Error bounds on the dipole moment μ_z of HAlN⁻

HAlN⁻ is linear, in the order H–Al–N along z. It has Al–H = 1.62 Å and Al–N = 1.69 Å. Ĥ is the Coulomb Hamiltonian of 10 electrons (12 more are frozen) in 9 orbitals: 5σ² 6σ² 7σ² 2π⁴ of Hartree–Fock (RHF) in aug-cc-pVDZ, and the 4 virtual combinations closest to the STO-3G space. Its rounded integrals define a finite-basis problem, not the continuum one. Energies are in mEh, with totals counted from E(RHF) = −296.814 Eh. The Fock levels are 5σ −698 (82% on N), 6σ −340 (58% on H), 7σ −152 (73% on N), 2π −77 (72% on N), 8σ 455 (55% on Al), 3π 473 (71% on Al) and 9σ 959 (67% on Al). Percentages are uncertified weights of orbitals on atoms and, below, of vectors in excitations i → a of the RHF determinant (only the largest are listed).

ψ is the lowest of 1436 ¹A₁ states (in C₂v), and A is the dipole moment μ_z, Σqz over all charges q, about the centre of nuclear charge (in D). Operators are projected on these states. Atomic orbitals are the valence STO-3G functions, projected on the active orbitals and Löwdin-orthogonalized. Enclose ⟨A⟩ in ψ from the means E, a and standard deviations σ, Δ of Ĥ, A in trial states φ: Ritz vectors in the Hartree–Fock determinant's Krylov spaces. A sharp floor under the second level may be used. Bounds are rounded outwards. Widths are taken from the printed bounds; other table entries, intermediate steps and diagnostics use unrounded values.

As an exception, ratios quoted in the text come from the printed numbers. Bounds on sin θ are rounded up, and the worst-case cos θ down.

The one-electron matrix of A has the rounded eigenvalues −7.96, −5.38 (×2), −4.2, −0.19, 1.86 (×2), 5.41, 10.57, and the frozen electrons add 11.79. Filling the unrounded ones from either end with 5 pairs gives A₋ = −34.5 ≤ A ≤ A₊ = 50.9. Shell by shell, RHF gives 11.792 (frozen electrons) − 2×4.850 (5σ) + 2×7.967 (6σ) − 2×4.398 (7σ) − 4×3.752 (2π) ≈ −5.78. The determinant's Δ² = 4×3.03² (2π → 3π) + 2×3.46² (7σ → 8σ) + 2×1.78² (6σ → 8σ) + 2×0.824² (6σ → 9σ) + 2×0.632² (7σ → 9σ) + … ≈ 8.34², and its σ² = 368² is 28% 2π² → 3π², 20% 7σ 2π → 8σ 3π and 9.4% 7σ 2π → 3π 9σ. The second ¹A₁ level (91% 2π → 3π), rounded down, is β = 157. A verified Cholesky factorization of Ĥ − β plus a rank-one term proves that only ψ lies below it (this step needs the whole matrix, and is not timed below).

Write ψ = φ cos θ + χ sin θ, with χ ⊥ φ. Any admixture of levels above β adds to the spread of φ's energy, so (Temple, Eckart) tan θ ≤ σ/(β − E), which for Krylov 2 is 182.2/(157 + 86.7): at worst, sin θ = 0.5988 and cos θ = 0.8008. If B ⪰ 0 has mean b in φ, Cauchy–Schwarz gives ⟨B⟩ ≥ ⟨ψ|B|φ⟩²/b ≥ (b cos θ − Δ sin θ)²/b for a positive bracket (Weinhold). Here a = −5.50 and Δ = 7.084. For B = A + 34.5 the bracket is 29.00×0.8008 − 7.084×0.5988 = 18.98, so ⟨A⟩ ≥ −34.5 + 18.98²/29.00 ≈ −22.1. For B = 50.9 − A the bracket is 56.40×0.8008 − 7.084×0.5988 = 40.92, so ⟨A⟩ ≤ 50.9 − 40.92²/56.40 ≈ 22.

The same steps for each trial state, with the milliseconds taken to find it, give:
φ | dimension | ms | E | σ | a | Δ | sin θ ≤ | lower | upper
RHF | 1 | <0.1 | 0.0 | 368 | −5.78 | 8.34 | 0.920 | −34.1 | 47.2
Krylov 2 | 2 | 2 | −86.7 | 182 | −5.50 | 7.08 | 0.599 | −22.1 | 21.2
Krylov 4 | 4 | 4 | −104.6 | 69.3 | −5.19 | 6.54 | 0.257 | −10.3 | 1.7
Krylov 6 | 6 | 5 | −106.6 | 37.6 | −5.02 | 6.50 | 0.142 | −7.4 | −2.1
Krylov 8 | 8 | 7 | −107.2 | 17.3 | −4.90 | 6.55 | 0.0655 | −5.9 | −3.8
Krylov 12 | 12 | 10 | −107.4 | 2.01 | −4.82 | 6.59 | 0.00762 | −4.93 | −4.71
Krylov 16 | 16 | 13 | −107.4 | 0.372 | −4.819 | 6.59 | 0.00141 | −4.838 | −4.800
Krylov 24 | 24 | 19 | −107.4 | 0.0165 | −4.8202 | 6.59 | 6.24×10⁻⁵ | −4.8210 | −4.8193

The RHF value, −5.77567, is first excluded by Krylov 12, and Krylov 24 proves that correlation in this space raises ⟨A⟩ by 0.9546 to 0.9564 D. ⟨A⟩ is negative, as Krylov 6 is the first to prove. The width at Krylov 24 is 0.18% of 0.956, the distance from RHF's −5.776 to the uncertified true −4.820.

Diagonalization (uncertified) gives E₀ = −107.37 and ⟨A⟩ = −4.82019, and locates the slack. For some of the trial states, the table compares the bound on sin θ that an exact E₀ would allow with the true value, and then shows what the error χ is made of and how much it changes ⟨A⟩:
φ | E − E₀ | Eckart's √((E − E₀)/(β − E₀)) | true sin θ | χ | cosine of χ and (A − a)φ | linear term, sin 2θ ⟨χ, Aφ⟩ | ⟨A⟩ − a
Krylov 2 | 21 | 0.28 | 0.15 | 55% doubles | 0.31 | 0.64 | 0.68
Krylov 4 | 2.7 | 0.11 | 0.063 | 47% doubles | 0.43 | 0.35 | 0.37
Krylov 6 | 0.74 | 0.053 | 0.033 | 44% singles | 0.46 | 0.20 | 0.20
Krylov 8 | 0.14 | 0.024 | 0.013 | 39% doubles | 0.43 | 0.074 | 0.075
Krylov 12 | 0.0022 | 0.0029 | 0.0018 | 56% singles | 0.13 | 0.0030 | 0.0030

At Krylov 4, the bound on sin θ is 4.1 times the truth: it allows for an error only 264 above E₀, while the root-mean-square excitation is 1110.

With Krylov 24's sin θ ≤ 6.24×10⁻⁵, other observables are bounded too:
observable | range | RHF | a | Δ | lower | upper
inverse-distance sum at H, Σ1/r over the active electrons, with r measured from the H nucleus (in a₀⁻¹) | [1.73, 4.81] | 3.0383 | 3.05130 | 0.486 | 3.05123 | 3.05136
H–Al spin correlation, the scalar product of the valence spins on the two atoms | [−1.5, 0.75] | −0.3292 | −0.39577 | 0.564 | −0.39585 | −0.39569

Varying Al–N, with new orbitals, Krylov 24 gives:
Al–N | β − E | σ | sin θ ≤ | range | a | Δ | lower | upper
1.50 Å | 307 | 0.0104 | 3.41×10⁻⁵ | [−32.4, 47.2] | −4.60668 | 6.19 | −4.60710 | −4.60625
1.69 Å | 264 | 0.0165 | 6.24×10⁻⁵ | [−34.5, 50.9] | −4.8202 | 6.59 | −4.8210 | −4.8193
2.00 Å | 198 | 0.0649 | 0.000328 | [−38.2, 57.8] | −5.0770 | 7.24 | −5.0818 | −5.0722
2.30 Å | 141 | 0.282 | 0.00200 | [−43, 66] | −4.827 | 7.65 | −4.858 | −4.795
2.70 Å | 84 | 1.09 | 0.0130 | [−49, 77] | −5.66 | 7.38 | −5.86 | −5.45

So ⟨A⟩ falls at each step up to 2.00 Å.